Frustrating spins 1/2 on a polyhedron of 4 triangles, 4 pentagons and 1 hexagon

All 12 sites have spin s = 1/2. H = Σ J Sᵢ·Sⱼ over 19 bonds:
J = 1 on 1–2, 2–3, 7–8, 8–9
J = −1 on 1–6, 3–10, 4–10, 5–6, 6–7, 6–12, 9–10, 10–11
J = x on 1–5, 2–8, 3–4, 4–5, 7–12, 9–11, 11–12
As x rises from 0, bound the first point x* at which the ground state's total spin changes.

Bounds are rounded outwards (lower ones down, upper ones up), and the intercepts and slopes of the states' lines are rounded up. Percentages come from the printed bounds.

Write H = A + xB. For x ≤ 0, Lieb–Mattis applies to the sublattices {1,3…7,9,10,11,12} and {2,8}, of spins 10×1/2 = 5 and 2×1/2 = 1, so S = 4. Let E be the lowest energy with S = 4, and F that of the other 6 sectors. Certified diagonalization (<0.1 s) gives, at x = 0:
S | multiplets | energy ≥ | slope ⟨B⟩ ≤
0 | 132 | −3.246 | −0.557
1 | 297 | −3.379 | −0.384
2 | 275 | −3.522 | −0.080
3 | 154 | −3.652 | 0.500
4 | 54 | −3.771 | 1.383
5 | 11 | −2.403 | 1.649
6 | 1 | −1.001 | 1.751

Split B into solvable pieces, with S(…) summing spins:
  0.5 S₄·S(3,5) ≥ −0.5×(1/2)×(1 + 1) = −0.5; likewise S₅·S(1,4), S₁₁·S(9,12) and S₁₂·S(7,11)
  0.5 S₁·S₅ ≥ −0.5×(1/2)×(1/2 + 1) = −0.375; likewise S₃·S₄, S₇·S₁₂ and S₉·S₁₁
  S₂·S₈ ≥ −(1/2)×(1/2 + 1) = −0.75
Pairs in several pieces get their full J: 2×0.5 = 1 on 1–5, 4–5 (and pairs equivalent by symmetry). So B ≥ −4×0.5 − 4×0.375 − 0.75 = −4.25. By Weyl, F ≥ −3.652 − 4.25x while E's state at x = 0 gives E ≤ −3.77 + 1.383x, so x* ≥ 0.118/5.633 ≥ 0.0209.

E and F are concave, so they lie above their chords and below their states' lines ⟨A⟩ + x⟨B⟩. The spin holds while one of E's lines is under F's chords, and has changed once one of F's lines is under E's chords. A coarse scan first finds the spin changed at x = 0.5, so start there.
x = 0.5: E ≥ −3.148 with line −3.683 + 1.074x, and F ≥ −3.889 (S = 2) with line −3.243 − 1.291x.
  −3.77 + 1.383x minus F's chord is −0.118 at 0 and 0.8105 at 0.5, so x* ≥ 0.5×0.118/0.9285 ≥ 0.063.
  S = 3's line from x = 0, −3.651 + 0.5x, minus E's chord is 0.12 at 0 and −0.253 at 0.5, so x* ≤ 0.5×0.12/0.373 ≤ 0.161.
x = 0.1: E ≥ −3.635 with line −3.768 + 1.338x, and F ≥ −3.609 (S = 3) with line −3.644 + 0.358x.
  [0, 0.1] is safe: at worst, at 0.1, −3.634 < −3.609.
  −3.768 + 1.338x minus F's chord is −0.0252 at 0.1 and 0.79 at 0.5, so x* ≥ 0.1 + 0.4×0.0252/0.8152 ≥ 0.112.
  −3.644 + 0.358x minus E's chord is 0.0268 at 0.1 and −0.317 at 0.5, so x* ≤ 0.1 + 0.4×0.0268/0.3438 ≤ 0.132.
x = 0.14: E ≥ −3.5813 with line −3.7656 + 1.3171x, and F ≥ −3.5953 (S = 3) with line −3.6375 + 0.3026x.
  −3.7656 + 1.3171x minus F's chord is −0.02489 at 0.1 and 0.014094 at 0.14, so x* ≥ 0.1 + 0.04×0.02489/0.038984 ≥ 0.1255.
  −3.6375 + 0.3026x minus E's chord is 0.02776 at 0.1 and −0.013836 at 0.14, so x* ≤ 0.1 + 0.04×0.02776/0.041596 ≤ 0.1267.
x = 0.126: E ≥ −3.5998 with line −3.7665 + 1.3243x, and F ≥ −3.5997 (S = 3) with line −3.6401 + 0.3219x.
  −3.7656 + 1.3171x minus F's chord is −0.02489 at 0.1 and 0.0000546 at 0.126, so x* ≥ 0.1 + 0.026×0.02489/0.0249446 ≥ 0.1259.
  −3.6401 + 0.3219x minus E's chord is 0.0002594 at 0.126 and −0.013734 at 0.14, so x* ≤ 0.126 + 0.014×0.0002594/0.0139934 ≤ 0.1263.

So 0.1259 ≤ x* ≤ 0.1263. The width is 0.32% of the lower end, and Weyl's bound reached 17% of that end. To first order in x, S = 3 would cross at (−3.652 + 3.771)/(1.383 − 0.5) ≈ 0.135. Classical spins start to cant near 0.134. Further diagonalization finds a ground state with S = 3 at x = 0.127; S = 2 at x = 0.5 and 1; S = 0 at x = 1.5, 2, 3, 5 and 10.